How much charge puts NB¹¹⁺'s 1sσ level at −50?

An electron in ℝ³ has H = −½Δ − λ(7/r_A + 5/r_B) in atomic units, with A and B fixed 0.1 apart. 1sσ is the lowest level with axial angular momentum 0. We enclose the coupling λ at which its energy is −50.

Bounds are rounded outwards (lower ones down, upper ones up), and the denominator ⟨P·WP⟩ is rounded down. Gaps come from the printed bounds.

Put ξ = (r_A+r_B)/0.1, η = (r_B−r_A)/0.1 and ψ = e^(−0.5ξ)P(ξ,η). Times 2r_Ar_B, the equation becomes LP = λWP, with W = 1.2ξ + 0.2η ≥ 1 and
LP = −(ξ²−1)(P_ξξ − P_ξ) − 2ξ(P_ξ − 0.5P) − (1−η²)(P_ηη − 0.25P) + 2ηP_η.
L is symmetric for the weight e^(−ξ), under which ξ and η are independent, with ⟨ξ⟩ = 2, ⟨ξ²⟩ = 5, ⟨ξ³⟩ = 16, ⟨ξ⁴⟩ = 65, ⟨η²⟩ = 1/3, ⟨η⁴⟩ = 1/5, ⟨η⁶⟩ = 1/7 and ⟨η⁸⟩ = 1/9.

λ is the lowest eigenvalue of this problem, and Temple's bound needs a floor ρ under the second. The values of 1/λ are the eigenvalues of the attraction relative to −½Δ + 50. For one charge Z they are (1/10)Z times 1 (once), 1/2, 1/3, …, from hydrogen's levels at m = 0. By Weyl's inequality, the sum's second is at most A's second plus B's first. So 1/λ₂ ≤ (7/10)(1/2) + (1/2)(1), and ρ = 20/17 will do. Adding the two top ones already gives λ ≥ 5/6.

L acts as
L(1) = 0.25 + ξ − 0.25η²,
L(η) = 2.25η + ξη − 0.25η³,
L(η²) = −2 + 6.25η² + ξη² − 0.25η⁴,
L(ξ) = −1 − 1.75ξ + 2ξ² − 0.25ξη²,
so P = 49 + ξ + 5η + 2η² has LP = 7.25 + 47.25ξ + 11.25η + 2ξ² + 5ξη + 0.25η² + 1.75ξη² − 1.25η³ − 0.5η⁴ and WP = 58.8ξ + 9.8η + 1.2ξ² + 6.2ξη + η² + 2.4ξη² + 0.4η³.
Then ⟨P·LP⟩/⟨P·WP⟩ ≈ 5927.757/6591.120, the mean, is between 0.89935 and 0.89936, so λ ≤ 0.89936. The residual f = LP − 0.9WP is
7.25 − 5.67ξ + 2.43η + 0.92ξ² − 0.58ξη − 0.65η² − 0.41ξη² − 1.61η³ − 0.5η⁴.
Averaged over η, f² is about 48.950 − 81.007ξ + 46.602ξ² − 10.684ξ³ + 0.84640ξ⁴, and its exact coefficients give ⟨f²⟩ ≤ 4.02. The variance is at most ⟨f²/W⟩/⟨P·WP⟩, and W ≥ 1 puts that under 4.02/(1×6591.120) ≤ 0.000610. Temple's bound, mean − variance/(ρ − mean), is λ ≥ 0.89935 − 0.000610/(20/17 − 0.89936) ≥ 0.8971.

Goerisch's device recovers what W ≥ 1 wastes: for any polynomial w, ⟨f²/W⟩ ≤ 2⟨fw⟩ − ⟨Ww²⟩ + ⟨(f−Ww)²⟩/1. From 4.02 at w = 0, the best w of degrees (0,1) in ξ and η gives 3.97 (λ ≥ 0.89717), (1,2) gives 2.61 (λ ≥ 0.89792), (1,4) gives 2.59 (λ ≥ 0.89793), (2,6) gives 1.70 (λ ≥ 0.89841) and (4,8) gives 1.32 (λ ≥ 0.89862).

At w = 0, dropping any term but the 49 from 49 + ξ + 5η + 2η² leaves [0.883, 0.902] without 5η, [0.888, 0.900] without 2η² and [0.8902, 0.9001] without ξ.

Lehmann's method maximizes Temple's bound over all P of given degrees in ξ and η, still with ρ = 20/17. The small w has the same degrees as P, and the large w, which the gap refers to, one more in ξ and two more in η. Each row raises whichever degree turns out to help more.
degrees | λ ≥ (small w) | λ ≥ (large w) | λ ≤ | gap/λ | time
(0,0) | 0.871 | 0.885 | 0.903 | 2.0% | 3 ms
(0,1) | 0.8842 | 0.8913 | 0.9005 | 1.0% | 6 ms
(0,2) | 0.8932 | 0.8958 | 0.9001 | 0.48% | 8 ms
(1,2) | 0.89810 | 0.89856 | 0.89934 | 0.087% | 20 ms
(2,2) | 0.89894 | 0.89907 | 0.89929 | 0.024% | 40 ms
(3,2) | 0.899153 | 0.899200 | 0.899277 | 0.0086% | 60 ms
(4,2) | 0.899211 | 0.899238 | 0.899276 | 0.0042% | 0.1 s
(4,3) | 0.899243 | 0.899253 | 0.899275 | 0.0024% | 0.2 s
(5,3) | 0.8992620 | 0.8992659 | 0.8992741 | 0.00091% | 0.3 s

By scaling, charges 7 and 5 at the distance 0.1λ have the energy (−50)/λ². By the virial theorem, distance times energy falls as they part, so NB¹¹⁺ at 0.1 has 1sσ below (−50)/0.899275 ≤ −55.60.